Sharing out the kinetic energy in Li₄H₄¹⁵⁺ as a 4-pointed star

Nuclei 1–4 (charge 3) are at height z = 0, 0.42 from the z axis, at azimuths 0°, 90°, 180° and 270°; nuclei 5–8 (charge 1) are at height z = 0, 0.66 from the z axis, at azimuths 45°, 135°, 225° and 315°. They are held fixed. An electron in ℝ³, at distances r₁, …, r₈ from them, has H = −½Δ − 3/r₁ − 3/r₂ − 3/r₃ − 3/r₄ − 1/r₅ − 1/r₆ − 1/r₇ − 1/r₈ in atomic units. How well do fragments of fewer than 8 nuclei bound its ground energy E from below?

Bounds are rounded outwards (lower ones down, upper ones up). Gaps, and the percentages of them closed, come from the printed bounds.

The point group D₄h makes the sites within {1–4} and {5–8} equivalent. The distances are
site | to 1 | to 2 | to 3 | to 4 | to 5 | to 6 | to 7 | to 8
1 | 0 | 0.594 | 0.84 | 0.594 | 0.469 | 1.002 | 1.002 | 0.469
5 | 0.469 | 0.469 | 1.002 | 1.002 | 0 | 0.933 | 1.32 | 0.933

If H is an average of Hamiltonians with charges on fewer sites, E is at least the average of their ground energies, since H's ground state is a trial state for each of these fragments. If each fragment's weight is shared among its images under D₄h, it's enough to match the total charges 12 on {1–4} and 4 on {5–8}. Single atoms do best with charge 16 each and the weights 3/4 and 1/4, which gives E ≥ −128. For more sites, a search with linear programs picks weights, and charges in steps of 1. Beyond pairs it skips some sets of sites, favouring the most spread out. Pairs are certified in spheroidal coordinates, larger fragments by Birman–Schwinger.

With nearest-neighbour pairs:
−½Δ − 12/r₁ − 4/r₅ (sites 0.469 apart) ≥ −80.58, weight 1
Its images average to H, so E ≥ −80.58.

With all pairs:
−½Δ − 8/r₁ − 8/r₃ (sites 0.84 apart) ≥ −41.97, weight 3/4
−½Δ − 8/r₅ − 8/r₇ (sites 1.32 apart) ≥ −38.09, weight 1/4
The charges add up: (3/4)(16) = 12 on {1–4}; (1/4)(16) = 4 on {5–8}. So E ≥ −(3/4)(41.97) − (1/4)(38.09) ≥ −41.00.

With triples:
−½Δ − 5/r₁ − 4/r₂ − 5/r₃ (sites 0.594, 0.84, 0.594 apart) ≥ −28.06, weight 1/9
−½Δ − 6/r₁ − 5/r₂ − 6/r₃ ≥ −36.58, weight 2/9
−½Δ − 5/r₁ − 5/r₂ − 6/r₇ (sites 0.594, 1.002, 1.002 apart) ≥ −29.37, weight 2/3
The charges add up: (1/9)(14) + (2/9)(17) + (2/3)(10) = 12 on {1–4}; (2/3)(6) = 4 on {5–8}. So E ≥ −(1/9)(28.06) − (2/9)(36.58) − (2/3)(29.37) ≥ −30.83.

With quadruples:
−½Δ − 5/r₁ − 4/r₂ − 5/r₃ (sites 0.594, 0.84, 0.594 apart) ≥ −28.06, weight 1/3
−½Δ − 6/r₁ − 5/r₂ − 6/r₃ ≥ −36.58, weight 2/9
−½Δ − 5/r₁ − 3/r₂ − 4/r₆ − 5/r₇ (sites 0.594, 1.002, 1.002, 0.469, 1.002, 0.933 apart) ≥ −28.45, weight 4/9
The charges add up: (1/3)(14) + (2/9)(17) + (4/9)(8) = 12 on {1–4}; (4/9)(9) = 4 on {5–8}. So E ≥ −(1/3)(28.06) − (2/9)(36.58) − (4/9)(28.45) ≥ −30.13.

All 8 nuclei together, with 18 Sturmian shells each, give −27.129 ≤ E ≤ −27.117 in 2.4 s. Gaps are measured from −27.117.
fragments | site sets tried | lower | gap/(−E) | previous gap closed | added time
atoms | 2 | −128 | 372% | – | –
nearest-neighbour pairs | 1 | −80.58 | 197% | 47% | 0.3 s
all pairs | 6 | −41.00 | 51% | 74% | 0.4 s
triples | 6 | −30.83 | 14% | 73% | 22 s
quadruples | 6 | −30.13 | 11% | 19% | 10 s

By weight, the chosen pairs are 0.960 apart, against 0.793 over all 28 pairs. Searching again without one pair and its equivalents takes −41.00 to −43.74 for {1,3} and −41.06 for {5,7}. The pair bound lets each fragment choose its own state, with these uncertified moments:
state | ⟨−½Δ⟩ | ⟨1/r⟩ at 1–4 | ⟨1/r⟩ at 5–8
{1,3}, charges 8, 8 | 30.2 | 4.51 | –
{5,7}, charges 8, 8 | 31.8 | – | 4.37
all 8 | 6.5 | 2.28 | 1.55
On average they pay 30.6 of kinetic energy for 71.6 of attraction, where the real state pays 6.5 for 33.6.